Do the charges −1, −0.95 and 1.1 bind at masses 1, 1 and 1/4?

In the 3D continuum (ħ = 1), three particles with masses 1, 1 and 1/4 and charges −1, −0.95 and 1.1 have
H = p₁²/2 + p₂²/2 + 2p₃² + 0.95/r₁₂ − 1.1/r₁₃ − 1.045/r₂₃.
E is the bottom of the spectrum at zero total momentum, with no exchange symmetry imposed.

Final and intermediate bounds are rounded outwards (lower ones down, upper ones up), with their coefficients rounded in the safe direction. Percentages come from the printed numbers.

1. The threshold. The atom 13 has reduced mass 0.2 and energy −0.121 and the atom 23 has reduced mass 0.2 and energy −0.1092025, so binding means E < −0.121. Far away, particle 2 feels −0.095/r, which guarantees some binding but not how much.

2. One exponential. Any state's mean energy bounds E from above. Put r₁₂ = x + y, r₁₃ = x + z, r₂₃ = y + z, with volume r₁₂r₁₃r₂₃ dx dy dz. For the weight exp(−αx − βy − γz), let Π = αβγ. In units of 1/Π³, the overlap (the integral of 1) is 2(α + β + γ)(αβ + αγ + βγ) − 4Π, and the integral of 1/r₁₂ is 2α²β² + (α + β + γ)Π. By parts, ψ = e^(−F) has ⟨p²⟩ = ⟨∇²F⟩/2. Between two exponentials with exponents a, b and a′, b′ at a particle, its p² gives (a + b)(a′ + b′) − (ab′ + a′b)(1 − cos θ), with θ the angle there, and the integral of 1 − cos θ₁ is 4α²(β + γ). Take ψ = exp(−r₁₂/2 − 11r₁₃/2 − r₂₃).
ψ² has (α, β, γ) = (12, 3, 13), Π = 468 and overlap 2·28·231 − 4·468 = 11064. 1/r₁₂ gives 2·36² + 13104 = 15696, 1/r₁₃ gives 2·156² + 13104 = 61776 and 1/r₂₃ gives 2·39² + 13104 = 16146.
Then p₁² gives (1/2)·15696 + (11/2)·61776 = 347616, p₂² gives (1/2)·15696 + 16146 = 23994 and p₃² gives (11/2)·61776 + 16146 = 355914. The kinetic energy is (1/2)·347616 + (1/2)·23994 + 2·355914 = 897633 and the net attraction is −0.95·15696 + 1.1·61776 + 1.045·16146 = 69914.97.
Multiplying the exponents by λ gives ⟨H⟩ ≤ 81.1310λ² − 6.31914λ. At λ ≈ 0.03894, E ≤ −6.31914²/(4·81.1310) ≤ −0.12304. That is 1.7% below −0.121.

3. Two exponentials. Take ψ = φ + 0.8χ, with φ = exp(−3r₁₃ − 7r₂₃) and χ = exp(−r₁₂ − 7r₁₃ − r₂₃).
φ² has (α, β, γ) = (6, 14, 20), Π = 1680 and overlap 2·40·484 − 4·1680 = 32000. 1/r₁₂ gives 2·84² + 67200 = 81312, 1/r₁₃ gives 2·120² + 67200 = 96000 and 1/r₂₃ gives 2·280² + 67200 = 224000.
Then p₁² gives 3·96000 = 288000, p₂² gives 7·224000 = 1568000 and p₃² gives 3·96000 + 7·224000 = 1856000. The kinetic energy is (1/2)·288000 + (1/2)·1568000 + 2·1856000 = 4640000 and the net attraction is −0.95·81312 + 1.1·96000 + 1.045·224000 = 262433.6.
φχ has (α, β, γ) = (11, 9, 18), Π = 1782 and overlap 2·38·459 − 4·1782 = 27756. 1/r₁₂ gives 2·99² + 67716 = 87318, 1/r₁₃ gives 2·198² + 67716 = 146124 and 1/r₂₃ gives 2·162² + 67716 = 120204. The three 1 − cos θ give 13068, 9396 and 25920.
Then p₁² gives 24·27756 − 3·13068 = 626940, p₂² gives 14·27756 − 7·9396 = 322812 and p₃² gives 80·27756 − 52·25920 = 872640. The kinetic energy is (1/2)·626940 + (1/2)·322812 + 2·872640 = 2220156 and the net attraction is −0.95·87318 + 1.1·146124 + 1.045·120204 = 203397.48.
χ² has (α, β, γ) = (16, 4, 16), Π = 1024 and overlap 2·36·384 − 4·1024 = 23552. 1/r₁₂ gives 2·64² + 36864 = 45056, 1/r₁₃ gives 2·256² + 36864 = 167936 and 1/r₂₃ gives 2·64² + 36864 = 45056.
Then p₁² gives 45056 + 7·167936 = 1220608, p₂² gives 45056 + 45056 = 90112 and p₃² gives 7·167936 + 45056 = 1220608. The kinetic energy is (1/2)·1220608 + (1/2)·90112 + 2·1220608 = 3096576 and the net attraction is −0.95·45056 + 1.1·167936 + 1.045·45056 = 189009.92.
Relative to φ², the other two have the weights 1.6·(280/297)³ ≈ 1.340679 and 0.64·(105/64)³ ≈ 2.826233. The sums are about 135775.3 for the norm, 16368160 for the kinetic energy and 1069310 for the attraction.
Multiplying the exponents by λ gives ⟨H⟩ ≤ 120.554λ² − 7.87558λ. At λ ≈ 0.03266, E ≤ −7.87558²/(4·120.554) ≤ −0.12862.

Result: E ≤ −0.12862. The system is bound by at least 0.12862 − 0.121 = 0.00762, or about 6.3% of the atom's binding energy. A large basis gives −0.13431 (uncertified), so the proof finds about 57% of the binding.
Step 3's state has ⟨1/r₁₂⟩ ≤ 0.0784, ⟨1/r₁₃⟩ ≈ 0.184 and ⟨1/r₂₃⟩ ≈ 0.123. So it stays below −0.121 while the coefficient of 1/r₁₂ is under 0.95 + 0.00762/0.0784 ≥ 1.047.

Second case. Three particles with masses 1, 1 and 1/4 and charges −1, −1.05 and 1.1 have
H = p₁²/2 + p₂²/2 + 2p₃² + 1.05/r₁₂ − 1.1/r₁₃ − 1.155/r₂₃.

1. The threshold. The atom 13 has reduced mass 0.2 and energy −0.121 and the atom 23 has reduced mass 0.2 and energy −0.1334025, so binding means E < −0.1334025. Far away, particle 1 feels −1/(20r), which guarantees some binding but not how much.

2. One exponential. Take ψ = exp(−r₁₂/2 − r₁₃/2 − 7r₂₃).
ψ² has (α, β, γ) = (2, 15, 15), Π = 450 and overlap 2·32·285 − 4·450 = 16440. 1/r₁₂ gives 2·30² + 14400 = 16200, 1/r₁₃ gives 2·30² + 14400 = 16200 and 1/r₂₃ gives 2·225² + 14400 = 115650.
Then p₁² gives (1/2)·16200 + (1/2)·16200 = 16200, p₂² gives (1/2)·16200 + 7·115650 = 817650 and p₃² gives (1/2)·16200 + 7·115650 = 817650. The kinetic energy is (1/2)·16200 + (1/2)·817650 + 2·817650 = 2052225 and the net attraction is −1.05·16200 + 1.1·16200 + 1.155·115650 = 537543/4.
Multiplying the exponents by λ gives ⟨H⟩ ≤ 124.832λ² − 8.17431λ. At λ ≈ 0.03274, E ≤ −8.17431²/(4·124.832) ≤ −0.13381. That is 0.31% below −0.1334025.

3. Two exponentials. Take ψ = φ + 0.9χ, with φ = exp(−7r₁₃ − 3r₂₃) and χ = exp(−r₁₂ − r₁₃ − 7r₂₃).
φ² has (α, β, γ) = (14, 6, 20), Π = 1680 and overlap 2·40·484 − 4·1680 = 32000. 1/r₁₂ gives 2·84² + 67200 = 81312, 1/r₁₃ gives 2·280² + 67200 = 224000 and 1/r₂₃ gives 2·120² + 67200 = 96000.
Then p₁² gives 7·224000 = 1568000, p₂² gives 3·96000 = 288000 and p₃² gives 7·224000 + 3·96000 = 1856000. The kinetic energy is (1/2)·1568000 + (1/2)·288000 + 2·1856000 = 4640000 and the net attraction is −1.05·81312 + 1.1·224000 + 1.155·96000 = 271902.4.
φχ has (α, β, γ) = (9, 11, 18), Π = 1782 and overlap 2·38·459 − 4·1782 = 27756. 1/r₁₂ gives 2·99² + 67716 = 87318, 1/r₁₃ gives 2·162² + 67716 = 120204 and 1/r₂₃ gives 2·198² + 67716 = 146124. The three 1 − cos θ give 9396, 13068 and 25920.
Then p₁² gives 14·27756 − 7·9396 = 322812, p₂² gives 24·27756 − 3·13068 = 626940 and p₃² gives 80·27756 − 52·25920 = 872640. The kinetic energy is (1/2)·322812 + (1/2)·626940 + 2·872640 = 2220156 and the net attraction is −1.05·87318 + 1.1·120204 + 1.155·146124 = 209313.72.
χ² has (α, β, γ) = (4, 16, 16), Π = 1024 and overlap 2·36·384 − 4·1024 = 23552. 1/r₁₂ gives 2·64² + 36864 = 45056, 1/r₁₃ gives 2·64² + 36864 = 45056 and 1/r₂₃ gives 2·256² + 36864 = 167936.
Then p₁² gives 45056 + 45056 = 90112, p₂² gives 45056 + 7·167936 = 1220608 and p₃² gives 45056 + 7·167936 = 1220608. The kinetic energy is (1/2)·90112 + (1/2)·1220608 + 2·1220608 = 3096576 and the net attraction is −1.05·45056 + 1.1·45056 + 1.155·167936 = 196218.88.
Relative to φ², the other two have the weights 1.8·(280/297)³ ≈ 1.508264 and 0.81·(105/64)³ ≈ 3.576951. The sums are about 158108 for the norm, 19064900 for the kinetic energy and 1289470 for the attraction.
Multiplying the exponents by λ gives ⟨H⟩ ≤ 120.582λ² − 8.15562λ. At λ ≈ 0.03382, E ≤ −8.15562²/(4·120.582) ≤ −0.13790.

Result: E ≤ −0.13790. The system is bound by at least 0.13790 − 0.1334025 ≥ 0.00449, or about 3.4% of the atom's binding energy. A large basis gives −0.14377 (uncertified), so the proof finds about 43% of the binding.
Step 3's state has ⟨1/r₁₂⟩ ≤ 0.0801, ⟨1/r₁₃⟩ ≈ 0.121 and ⟨1/r₂₃⟩ ≈ 0.196. So it stays below −0.1334025 while the coefficient of 1/r₁₂ is under 1.05 + 0.00449/0.0801 ≥ 1.106.